Rydberg blockade on a rhombic dodecahedron, at detuning Δ = 2

Among 14 atoms, the blockaded pairs are the path 1–2–…–13, 1–4, 1–6, 2–7, 2–13, 3–12, 4–11, 5–10, 6–9, 8–13, 8–14, 10–14, 12–14. No such pair may be doubly excited. In units of half the Rabi frequency, H = −Σ σˣᵢ − Δk on the allowed configurations, where k counts excited atoms and Δ = 2. Bound the lowest energy E₀.

Bounds, including those on Hψ/ψ, ⟨k⟩ and the cliques' levels, are rounded outwards (lower ones down, upper ones up). Widths come from the printed bounds.

Keeping the blockade only inside the cliques {1,2}, {3,4}, {5}, {6,7}, {8,13}, {9,10}, {11}, {12,14} enlarges the space, which can only lower the energy. Each clique is then a superatom whose drive grows as √size, with lowest level −(2 + √(4 + 4×2))/2 > −2.733 and −(2 + √(4 + 4×1))/2 > −2.415, so E₀ ≥ −6×2.733 − 2×2.415 = −21.228.

Off-diagonal elements are ≤ 0, so E₀ ≥ min Hψ/ψ for any ψ > 0 (Barta). The N(k) configurations with k excitations leave at most F(k) atoms free to be excited. Take ψ = 1.52ᵏ. Then Hψ/ψ (last column) is lowest for an excited set that leaves the most free:
k | N | such a set | its free atoms | F | −k/1.52 − 2k − 1.52F ≥
0 | 1 | {} | {1…14} | 14 | −21.28
1 | 14 | {1} | {3,5,7…14} | 10 | −17.86
2 | 67 | {1,3} | {5,7…11,13,14} | 8 | −17.48
3 | 136 | {1,3,5} | {7,8,9,11,13,14} | 6 | −17.1
4 | 129 | {1,3,5,11} | {7,8,9,13,14} | 5 | −18.24
5 | 68 | {1,3,5,7,9} | {11,13,14} | 3 | −17.85
6 | 29 | {1,3,5,7,9,11} | {13,14} | 2 | −18.99
7 | 8 | {1,3,5,7,9,11,13} | {14} | 1 | −20.13
8 | 1 | {1,3,5,7,9,11,13,14} | {} | 0 | −21.27
So this ψ gives E₀ ≥ −21.28. From above, ψ = 2.8ᵏ weights the rows by N×7.84ᵏ, mostly k = 4 (1.3%), k = 5 (5.3%), k = 6 (17.7%), k = 7 (38.2%) and k = 8 (37.4%). The unrounded weights give ⟨k⟩ ≥ 7.046, so E₀ ≤ −(2 + 2/2.8)⟨k⟩ ≤ −19.12.

Now let ψ be any function of k. Barta gives E₀ ≥ −19.37 if every ratio r(k) = ψ(k+1)/ψ(k) has F(k)r(k) ≤ 19.37 − 2k − k/r(k−1). Rounding each down:
  r(0) = 19.37/14 → 1.383
  r(1) = (19.37 − 2 − 1/1.383)/10 → 1.664
  r(2) = (19.37 − 4 − 2/1.664)/8 → 1.771
  r(3) = (19.37 − 6 − 3/1.771)/6 → 1.946
  r(4) = (19.37 − 8 − 4/1.946)/5 → 1.862
  r(5) = (19.37 − 10 − 5/1.862)/3 → 2.228
  r(6) = (19.37 − 12 − 6/2.228)/2 → 2.338
  r(7) = (19.37 − 14 − 7/2.338)/1 → 2.375
and finally 19.37 − 16 − 8/2.375 ≈ 0.0016 ≥ 0. This is a tridiagonal eigenproblem with squared off-diagonals (k+1)F(k) = 14, 20, 24, 24, 25, 18, 14, 8. Rayleigh's upper bound replaces F(k) by its mean (k+1)N(k+1)/N(k), giving 14, 2²×67/14 ≈ 19.1, 3²×136/67 ≈ 18.3, 4²×129/136 ≈ 15.2, 5²×68/129 ≈ 13.2, 6²×29/68 ≈ 15.4, 7²×8/29 ≈ 13.5, 8²×1/8 ≈ 8.00.

Or each excited atom brings its own factor:
atoms | neighbours | factor | true occupation ≈
1, 3, 5, 7, 9, 11, 13, 14 | 1: {2,4,6} | 1.96 | 0.85
2, 4, 6, 8, 10, 12 | 2: {1,3,7,13} | 0.74 | <0.0001
Of the 453 configurations, none is worse than the first of these three:
  none excited, all free: −8×1.96 − 6×0.74 ≥ −20.120
  {2,4,6,8,10,12} excited, none free: −12 − 6/0.74 ≥ −20.109
  {1,3,5,7,9,11,13,14} excited, none free: −16 − 8/1.96 ≥ −20.082
So E₀ ≥ −20.120, against −21.28 with one factor.

Barta's and Rayleigh's bounds, each optimized separately, with parameters counted after symmetry and widths relative to the 3.31407 that driving provably gains below −16:
  ψ(k), from the two tridiagonal eigenvalues (8 parameters): [−19.3688, −19.1485], 6.6%
  a factor per excited atom (2 parameters): [−20.0915, −19.3140], 23%
  × a function of k (9 parameters): [−19.3312, −19.3140], 0.52%
  × a factor per free atom (11 parameters): [−19.31465, −19.31407], 0.018%
  × second-neighbour pair factors (14 parameters): [−19.31454, −19.31407], 0.014%
  eigenvector (all 453 configurations): [−19.31408, −19.31407]

Eigenvectors also give E₀ ≥ −17.6309 at Δ = 1.75 and −21.0418 at 2.25. By concavity in Δ, the ground state's ⟨k⟩ lies between 4(19.31407 − 17.6309) = 6.73268 and 4(21.0418 − 19.31407) = 6.91092.